The vorticity at which a superconducting ring nucleates in a non-uniform field

The linearized Ginzburg–Landau operator H = (−i∇ − A)² acts on the continuum ring 1/2 < r < 1, with ψ = 0 at r = 1/2 and ∂ψ/∂r = −½ψ at r = 1. The field is B = −2 + 12r², in the hole too, so A_φ = −r + 3r³. Which angular factor e^(imφ) has the lowest level E, and what is E?

Bounds are rounded outwards (lower ones down, upper ones up). Gaps come from the printed numbers.

The enclosed flux is Φ = −r² + 3r⁴ quanta, and sector m has the potential (m − Φ)²/r². Since −0.0625 ≤ Φ ≤ 2, any m < −1 or m > 2 has a higher potential everywhere than the nearer of those two, and can't be lowest. Put r = 1/2 + ½x and call the radial function f(x). For f > 0 obeying the boundary conditions, a sector's lowest level lies within the range of Hf/f (Barta). When its numerator and denominator are expanded in x^j(1 − x)^(n − j), with n the larger degree, Hf/f is a weighted mean of the ratios of their coefficients. Numerical solutions suggest separating the sectors at 10.6.

m = 1: Hf = [−(256 + 512x + 256x²)f″ − (256 + 256x)f′ + (289 − 136x − 460x² − 296x³ + 190x⁴ + 360x⁵ + 228x⁶ + 72x⁷ + 9x⁸)f]/(64 + 128x + 64x²), with f′(1) = −(1/4)f(1).
  f = x(26 − 13x + 3x² − 8x³ + 4x⁴), f′ = 26 − 26x + 9x² − 32x³ + 20x⁴,
  Hf/f = (16218 + 19075x + 20627x² − 17748x³ − 15948x⁴ + 9138x⁵ + 2346x⁶ − 2716x⁷ − 2138x⁸ − 285x⁹ + 363x¹⁰ + 216x¹¹ + 36x¹²)/(1664 + 2496x + 192x² − 960x³ − 576x⁴ + 256x⁶).
The ratios are 16218/1664 ≈ 9.75, 213691/22464 ≈ 9.51, 1300840/137472 ≈ 9.46, 4805607/504320 ≈ 9.53, 11927820/1234944 ≈ 9.66, 20857272/2125440 ≈ 9.81, 26258688/2634496 ≈ 9.97, 23929232/2367744 ≈ 10.11, 15641024/1530240 ≈ 10.22, 7137408/693184 ≈ 10.30, 2148864/208896 ≈ 10.29, 379392/37632 ≈ 10.08, 29184/3072 ≈ 9.50, all below 10.6.

m = −1: Hf = [−(256 + 512x + 256x²)f″ − (256 + 256x)f′ + (225 + 120x + 436x² + 472x³ + 382x⁴ + 360x⁵ + 228x⁶ + 72x⁷ + 9x⁸)f]/(64 + 128x + 64x²).
  f = x(26 − 13x − x²), f′ = 26 − 26x − 3x²,
  Hf/f = (20698 + 17347x + 11855x² + 6484x³ + 3360x⁴ + 3922x⁵ + 866x⁶ − 1452x⁷ − 930x⁸ − 189x⁹ − 9x¹⁰)/(1664 + 2496x − 64x² − 960x³ − 64x⁴).
The ratios are 20698/1664 ≈ 12.44, 224327/19136 ≈ 11.72, 1099388/97280 ≈ 11.30, 3209576/288064 ≈ 11.14, 6184416/550528 ≈ 11.23, 8225744/709696 ≈ 11.59, 7659968/624896 ≈ 12.26, 4940160/370880 ≈ 13.32, 2113536/141824 ≈ 14.90, 540160/31488 ≈ 17.15, 61952/3072 ≈ 20.17, all above 10.6.

m = 0: Hf = [−(256 + 256x)f″ − 256f′ + (1 − 9x − 3x² + 91x³ + 195x⁴ + 165x⁵ + 63x⁶ + 9x⁷)f]/(64 + 64x).
  f = x(28 − 14x − 4x² + x³ + x⁴), f′ = 28 − 28x − 12x² + 4x³ + 5x⁴,
  Hf/f = (20508 + 5878x − 9178x² − 3773x³ + 4190x⁴ + 1514x⁵ − 1238x⁶ − 1004x⁷ − 18x⁸ + 192x⁹ + 72x¹⁰ + 9x¹¹)/(1792 + 896x − 1152x² − 192x³ + 128x⁴ + 64x⁵).
The ratios are 20508/1792 ≈ 11.44, 231466/20608 ≈ 11.23, 1177542/106368 ≈ 11.07, 3561955/325440 ≈ 10.95, 7116598/656000 ≈ 10.85, 9863324/914880 ≈ 10.78, 9684072/900864 ≈ 10.75, 6743648/626368 ≈ 10.77, 3267456/301440 ≈ 10.84, 1048832/95680 ≈ 10.96, 200192/18048 ≈ 11.09, 17152/1536 ≈ 11.17, all above 10.6.

m = 2: Hf = [−(256 + 512x + 256x²)f″ − (256 + 256x)f′ + (1089 − 264x − 908x² − 680x³ + 94x⁴ + 360x⁵ + 228x⁶ + 72x⁷ + 9x⁸)f]/(64 + 128x + 64x²).
  f = x(8 − 4x + 2x² − 3x³ + x⁴), f′ = 8 − 8x + 6x² − 12x³ + 5x⁴,
  Hf/f = (9736 − 836x + 7746x² − 4835x³ − 2863x⁴ + 3604x⁵ + 1704x⁶ − 578x⁷ − 746x⁸ − 216x⁹ + 30x¹⁰ + 45x¹¹ + 9x¹²)/(512 + 768x + 128x² − 192x³ − 192x⁴ − 64x⁵ + 64x⁶).
The ratios are 9736/512 ≈ 19.02, 115996/6912 ≈ 16.78, 641126/42368 ≈ 15.13, 2168565/155968 ≈ 13.90, 4983572/384000 ≈ 12.98, 8171192/665792 ≈ 12.27, 9777120/832896 ≈ 11.74, 8592464/756672 ≈ 11.36, 5508544/494848 ≈ 11.13, 2518272/226880 ≈ 11.10, 781312/69120 ≈ 11.30, 147712/12544 ≈ 11.78, 12800/1024 ≈ 12.50, all above 10.6.

So the ground state has m = 1. Polynomials fitted to flatten Hf/f about the numerical energies, checked exactly, for it and for m = 0, which lies about 0.946 higher:
degree | E ≥ | E ≤ | m = 0 level ≥ | ≤ | E's gap/splitting | seconds
3 | 9.1 | 13.5 | 8.5 | 15.2 | 4.7 | 0.006
4 | 8.8 | 13.0 | 10.4 | 12.2 | 4.4 | 0.009
6 | 9.94 | 10.05 | 10.931 | 10.948 | 0.12 | 0.02
8 | 9.9897 | 9.9968 | 10.9387 | 10.9407 | 0.0075 | 0.02
11 | 9.993146 | 9.993211 | 10.9396683 | 10.9396776 | 6.9e-5 | 0.02
15 | 9.993178239 | 9.993178337 | 10.9396728902 | 10.9396728988 | 1.0e-7 | 0.05

The candidate sectors' lowest levels are about 14.781 (m = −1), 10.93967 (m = 0), 9.99318 (m = 1) and 11.858 (m = 2).

The lowest sector as B is scaled:
factor | m | lower | upper
0.3 | 0 | 9.6367 | 9.6368
0.55 | 0 | 9.9430 | 9.9431
0.85 | 1 | 9.9520 | 9.9521
1 | 1 | 9.9931 | 9.9932
1.1 | 1 | 10.0566 | 10.0567